Ground-state bootstrap of a loop of three Josephson junctions

Superconducting islands 1 and 2 and the ground, 0, are joined by the junctions 1–0, 1–2 (two pairs at a time, flux phase π) and 2–0. A junction of the default area, 1, has capacitance C and Josephson energy 2, in units of e²/2C. H = 4nᵀc⁻¹n + V, where c is the capacitance matrix in units of C, nⱼ = −i ∂/∂φⱼ counts Cooper pairs, with no cut-off, and
  V = −2 cos φ₁ − 2 cos φ₂ + 2 cos(2φ₁ − 2φ₂).
Bound the ground energy E₀ on both sides.

Bounds, including derived ones, are rounded outwards (lower ones down, upper ones up). Gaps and growth factors come from the printed numbers, and keep two significant digits.

Here c = [2, −1; −1, 2], so the charging energy is (8n₁² + 8n₁n₂ + 8n₂²)/3. The ground state is invariant under (φ₁, φ₂) → (−φ₁, −φ₂) and (φ₁, φ₂) → (φ₂, φ₁). For an angle θ, write i[H, θ] = 2κm with [θ, m] = i, and V′ = i[m, V]. The stationarity of m sin tθ is the recursion 2κt⟨m cos tθ m⟩ = ⟨V′ sin tθ⟩ − ½κt³⟨cos tθ⟩. For instance, at t = 1:
  θ = 2φ₁ − 2φ₂: κ = 32/3, m = 0.25n₁ − 0.25n₂, V′ = 0.5 sin φ₁ − 0.5 sin φ₂ − 2 sin(2φ₁ − 2φ₂)
    ⟨m cos θ m⟩ = (−12 + 3⟨cos(2φ₁ − φ₂)⟩ + 3⟨cos(φ₁ − 2φ₂)⟩ − 64⟨cos(2φ₁ − 2φ₂)⟩ − 3⟨cos(3φ₁ − 2φ₂)⟩ − 3⟨cos(2φ₁ − 3φ₂)⟩ + 12⟨cos(4φ₁ − 4φ₂)⟩)/256
  θ = φ₁: κ = 8/3, m = n₁ + 0.5n₂, V′ = 2 sin φ₁ + sin φ₂ − 2 sin(2φ₁ − 2φ₂)
    ⟨m cos θ m⟩ = (6 − 8⟨cos φ₁⟩ − 6⟨cos 2φ₁⟩ − 3⟨cos(φ₁ + φ₂)⟩ + 3⟨cos(φ₁ − φ₂)⟩ − 6⟨cos(φ₁ − 2φ₂)⟩ + 6⟨cos(3φ₁ − 2φ₂)⟩)/32

For a real periodic F, H is the local energy ε = (H exp F)/exp F plus a positive form in the operators ∂ⱼ − ∂ⱼF. Take
  F = 0.35 cos φ₁ + 0.35 cos φ₂ − 0.16 cos(2φ₁ − 2φ₂)
  ∂₁F = −0.35 sin φ₁ + 0.32 sin(2φ₁ − 2φ₂)
  ∂₂F = −0.35 sin φ₂ − 0.32 sin(2φ₁ − 2φ₂)
  ε = (−3474 − 8000 cos φ₁ − 8000 cos φ₂ + 1225 cos 2φ₁ + 1225 cos(φ₁ + φ₂) − 1225 cos(φ₁ − φ₂) + 1225 cos 2φ₂ + 1120 cos(2φ₁ − φ₂) + 1120 cos(φ₁ − 2φ₂) + 2200 cos(2φ₁ − 2φ₂) − 1120 cos(3φ₁ − 2φ₂) − 1120 cos(2φ₁ − 3φ₂) + 1024 cos(4φ₁ − 4φ₂))/7500
A sum of squares proves ε ≥ −2.12, so E₀ ≥ −2.12. With more harmonics,
  F = 0.52 cos φ₁ + 0.52 cos φ₂ − 0.02 cos 2φ₁ − 0.01 cos(φ₁ + φ₂) − 0.03 cos(φ₁ − φ₂) − 0.02 cos 2φ₂ − 0.15 cos(2φ₁ − 2φ₂)
  ε = (−6352 − 3872 cos φ₁ − 3872 cos φ₂ + 984 cos 2φ₁ + 2080 cos(φ₁ + φ₂) − 3508 cos(φ₁ − φ₂) + 984 cos 2φ₂ − 416 cos 3φ₁ − 364 cos(2φ₁ + φ₂) + 1612 cos(2φ₁ − φ₂) − 364 cos(φ₁ + 2φ₂) + 1612 cos(φ₁ − 2φ₂) − 416 cos 3φ₂ + 16 cos 4φ₁ + 12 cos(3φ₁ + φ₂) + 12 cos(3φ₁ − φ₂) + 19 cos(2φ₁ + 2φ₂) + 2993 cos(2φ₁ − 2φ₂) + 12 cos(φ₁ + 3φ₂) + 12 cos(φ₁ − 3φ₂) + 16 cos 4φ₂ − 1560 cos(3φ₁ − 2φ₂) − 1560 cos(2φ₁ − 3φ₂) + 120 cos(4φ₁ − 2φ₂) + 180 cos(3φ₁ − 3φ₂) + 120 cos(2φ₁ − 4φ₂) + 900 cos(4φ₁ − 4φ₂))/7500
Now ε ≥ −1.79, so E₀ ≥ −1.79.

At level L, an operator O combines products of up to L of V's exponentials, and of up to L − 1 with one nⱼ. Every state has ⟨O†O⟩ ≥ 0, and the ground state is stationary and has ⟨O†[H, O]⟩ ≥ 0 too. The least and greatest ⟨H⟩ that they allow bound E₀, by exactly checked semidefinite duals. The gap is from the lower bound to the best trial energy, relative to the energy gained from V, −E₀ ≈ 1.41.

L | operators | lower, from ⟨O†O⟩ alone | lower | upper | gap | seconds
1 | 9 | −2.42 | −2.02 | none | 0.43 | 0.1
2 | 39 | −1.453 | −1.4167 | 0.40 | 0.0059 | 0.3
3 | 103 | −1.4113 | −1.4083302 | −0.63 | 1.6×10⁻⁶ | 3

Trial states give E₀ ≤ −1.22 (a product state) and E₀ ≤ −1.4083280 (all |nⱼ| ≤ 15). The bootstrap's upper bound can't pass about −1.23, the ground energy with n shifted by (0.5, 0.5), whose commutators are the same. With constraints left out at level 3:

restriction | lower | distance from the best trial energy grows by
no exponential multiplies an nⱼ | −1.424 | ×7100
only multiples of one term's angle | −1.435 | ×12000
⟨O†[H, O]⟩ ≥ 0 only at level 2, stationarity kept | −1.40892 | ×270
no product of three exponentials | −1.408388 | ×27
no new operator uses φ₁ or φ₂ | −1.4157 | ×3400

The constraints bound other means too. The last two columns are uncertified.

mean of | certified at level 3, with ⟨H⟩ ≤ the trial energy | an optimum of ⟨O†O⟩ ≥ 0 at level 1 | product state
cos φ₁ | [0.51514, 0.51546] | 0.67 | 0.52
cos(2φ₁ − 2φ₂) | [−0.16276, −0.16268] | −0.41 | 0.011
n₁² | [0.21808, 0.21840] | 0.27 | 0.16
n₁n₂ | [−0.06968, −0.06954] | −0.13 | 0 within 10⁻⁴

O = −sin φ₁ + sin φ₂ − 0.1 sin(2φ₁ − 2φ₂) has zero mean, ⟨O[H, O]⟩ ≤ 2.255 and ⟨O²⟩ ≥ 0.907, so E₁ − E₀ ≤ 2.487 (diagonalization gives 1.560). Second-order perturbation theory gives −1.688, which is provably too low.